Building the Kantorovich potential of five electrons on 11 sites of a square lattice

A finite lattice model has five electrons, at most one per site. The sites are A (1,0), B (2,0), C (0,1), D (1,1), E (2,1), F (0,2), G (1,2), H (2,2), J (0,3), K (1,3), L (2,3):

    A B
  C D E
  F G H
  J K L

The softened Coulomb pair energy 500/√(r² + 4) is rounded to w = 224, 204, 177, 167, 144, 139, 134, 121 at squared distances r² = 1, 2, 4, 5, 8, 9, 10, 13. The mean occupations are ρ = A 0.2, B 0.25, C 0.25, D 0.3, E 0.35, F 0.3, G 0.55, H 0.75, J 0.35, K 0.75, L 0.95. A plan is a mixture of configurations (lists of occupied sites) with these means, and V is the least mean repulsion of any plan. No quantum state with these occupations has less.

The pair energies are
    B   C   D   E   F   G   H   J   K   L
A 224 204 224 204 167 177 167 134 139 134
B     167 204 224 144 167 177 121 134 139
C         224 177 224 204 167 177 167 144
D             224 204 224 204 167 177 167
E                 167 204 224 144 167 177
F                     224 177 224 204 167
G                         224 204 224 204
H                             167 204 224
J                                 224 177
K                                     224

Given any potential u on the sites, call a configuration's repulsion minus its sum of u its net energy. If c is the lowest of the 462 net energies, averaging gives V ≥ c + Σ u_i ρ_i. Start from the Hartree potential Σ_{j≠i} w_ij ρ_j, rounded: u = A 797, B 769, C 840, D 917, E 882, F 891, G 935, H 860, J 843, K 843, L 770. The lowest is AEFGJ, with c = 1849 − 797 − 882 − 891 − 935 − 843 = −2499, so V ≥ −2499 + 4230.8 = 1731.8.

If every lowest configuration has at most k electrons in a set S, but ρ(S) > k, raising u on S by δ gains δ(ρ(S) − k), until a fuller configuration ties. Each step scans many sets for an S with a large gain. It lists the configurations that are lowest, then one that ties with them soonest and its present net energy.
1. S = CFGHKL has ρ = 3.55 but gets 2 from AEFGJ. BCGHJ has 3 there, at 1775 − 769 − 840 − 935 − 860 − 843 = −2472, so δ = 27. Now u = (797, 769, 867, 917, 882, 918, 962, 887, 843, 870, 797), c = −2553, V ≥ 1773.65.
2. S = HL has ρ = 1.7 but gets at most 1 from AEFGJ, BCGHJ. BCFHL has 2 there, at 1730 − 769 − 867 − 918 − 887 − 797 = −2508, so δ = 45. Now u = (797, 769, 867, 917, 882, 918, 962, 932, 843, 870, 842), c = −2598, V ≥ 1805.15.
3. S = KL has ρ = 1.7 but gets at most 1 from BCFHL, BCGHJ. CEFKL has 2 there, at 1818 − 867 − 882 − 918 − 870 − 842 = −2561, so δ = 37. Now u = (797, 769, 867, 917, 882, 918, 962, 932, 843, 907, 879), c = −2635, V ≥ 1831.05.
4. S = BEGHKL has ρ = 3.6 but gets 3 from BCFHL, CEFKL. BFGHL has 4 there, at 1847 − 769 − 918 − 962 − 932 − 879 = −2613, so δ = 22. Now u = (797, 791, 867, 917, 904, 918, 984, 954, 843, 929, 901), c = −2701, V ≥ 1844.25.
5. S = DGHJKL has ρ = 3.65 but gets at most 3 from BCFHL, BFGHL, CEFKL. BGHJL has 4 there, at 1804 − 791 − 984 − 954 − 843 − 901 = −2669, so δ = 32. Now u = (797, 791, 867, 949, 904, 918, 1016, 986, 875, 961, 933), c = −2797, V ≥ 1865.05.
6. S = EJK has ρ = 1.45 but gets at most 1 from BFGHL, BGHJL, DGHJL. CEGKL has 2 there, at 1892 − 867 − 904 − 1016 − 961 − 933 = −2789, so δ = 8. Now u = (797, 791, 867, 949, 912, 918, 1016, 986, 883, 969, 933), c = −2805, V ≥ 1868.65.
7. S = AHK has ρ = 1.7 but gets 1 from BGHJL, CEGKL, DGHJL. AGHJL has 2 there, at 1812 − 797 − 1016 − 986 − 883 − 933 = −2803, so δ = 2. Now u = (799, 791, 867, 949, 912, 918, 1016, 988, 883, 971, 933), c = −2807, V ≥ 1870.05.
8. S = ABDEGHKL has ρ = 4.1 but gets 4 from AGHJL, BFHKL, BGHJL, CEGKL, DFHKL, DGHJL. BDGKL has 5 there, at 1864 − 791 − 949 − 1016 − 971 − 933 = −2796, so δ = 11. Now u = (810, 802, 867, 960, 923, 918, 1027, 999, 883, 982, 944), c = −2851, V ≥ 1871.15.
9. S = EHJKL has ρ = 3.15 but gets at most 3 from AGHJL, BDGKL, BFHKL, BGHJL, CEGKL, DFHKL, DGHJL. DEHJK has 4 there, at 1902 − 960 − 923 − 999 − 883 − 982 = −2845, so δ = 6. Now u = (810, 802, 867, 960, 929, 918, 1027, 1005, 889, 988, 950), c = −2869, V ≥ 1872.05.
10. S = ABDEGHKL has ρ = 4.1 but gets 4 from AGHJL, BFHKL, BGHJL, CEGKL, DEHJK, DFHKL, DGHJL. BDGKL has 5 there, at 1864 − 802 − 960 − 1027 − 988 − 950 = −2863, so δ = 6. Now u = (816, 808, 867, 966, 935, 918, 1033, 1011, 889, 994, 956), c = −2893, V ≥ 1872.65.
11. S = EHL has ρ = 2.05 but gets at most 2 from AGHJL, BDGKL, BFHKL, BGHJL, CEGKL, DEHJK, DFHKL, DGHJL. CEHKL has 3 there, at 1875 − 867 − 935 − 1011 − 994 − 956 = −2888, so δ = 5. Now u = (816, 808, 867, 966, 940, 918, 1033, 1016, 889, 994, 961), c = −2903, V ≥ 1872.9.
12. S = GHK has ρ = 2.05 but gets 2 from AGHJL, BFHKL, BGHJL, CEGKL, CEHKL, DEHJK, DFHKL, DGHJL. AGHKL has 3 there, at 1921 − 816 − 1033 − 1016 − 994 − 961 = −2899, so δ = 4. Now u = (816, 808, 867, 966, 940, 918, 1037, 1020, 889, 998, 961), c = −2911, V ≥ 1873.1.
13. S = JKL has ρ = 2.05 but gets 2 from AGHJL, AGHKL, BFHKL, BGHJL, CEGKL, CEHKL, DEHJK, DFHKL, DGHJL. DEJKL has 3 there, at 1848 − 966 − 940 − 889 − 998 − 961 = −2906, so δ = 5. Now u = (816, 808, 867, 966, 940, 918, 1037, 1020, 894, 1003, 966), c = −2921, V ≥ 1873.35.

The lowest configurations can now be mixed into ρ, and such a plan attains the bound:
probability | configuration | repulsion | sum of u
0.2 | CEGKL | 177 + 204 + 167 + 144 + 204 + 167 + 177 + 224 + 204 + 224 = 1892 | 4813
0.2 | DFHKL | 204 + 204 + 177 + 167 + 177 + 204 + 167 + 204 + 224 + 224 = 1952 | 4873
0.15 | BGHJL | 167 + 177 + 121 + 139 + 224 + 204 + 204 + 167 + 224 + 177 = 1804 | 4725
0.1 | AGHJL | 177 + 167 + 134 + 134 + 224 + 204 + 204 + 167 + 224 + 177 = 1812 | 4733
0.1 | AGHKL | 177 + 167 + 139 + 134 + 224 + 224 + 204 + 204 + 224 + 224 = 1921 | 4842
0.1 | BFHKL | 144 + 177 + 134 + 139 + 177 + 204 + 167 + 204 + 224 + 224 = 1794 | 4715
0.05 | CEHKL | 177 + 167 + 167 + 144 + 224 + 167 + 177 + 204 + 224 + 224 = 1875 | 4796
0.05 | DEHJK | 224 + 204 + 167 + 177 + 224 + 144 + 167 + 167 + 204 + 224 = 1902 | 4823
0.05 | DEJKL | 224 + 167 + 177 + 167 + 144 + 167 + 177 + 224 + 177 + 224 = 1848 | 4769
Hence V = 0.2·1892 + 0.2·1952 + 0.15·1804 + 0.1·1812 + 0.1·1921 + 0.1·1794 + 0.05·1875 + 0.05·1902 + 0.05·1848 = 1873.35, which is 241.99 below the mean field, Σ_{i<j} w_ij ρ_i ρ_j ≈ 2115.34. Relative to that 241.99, the gap was 58% initially, 17% after step 3, 1.4% after step 7, 0.29% after step 10 and 0.10% after step 12.

A state with this density exceeds V by its mean net energy above c. The next configurations are CDHKL (1 above), DEGKL (1 above), BCHKL (4 above), AFHKL (5 above), BDGKL (5 above) and BGHJK (5 above), which ties with one other. So any state with this density, quantum or classical, whose repulsion is at most 1873.45 has at least 90% of its probability on the ten lowest ones.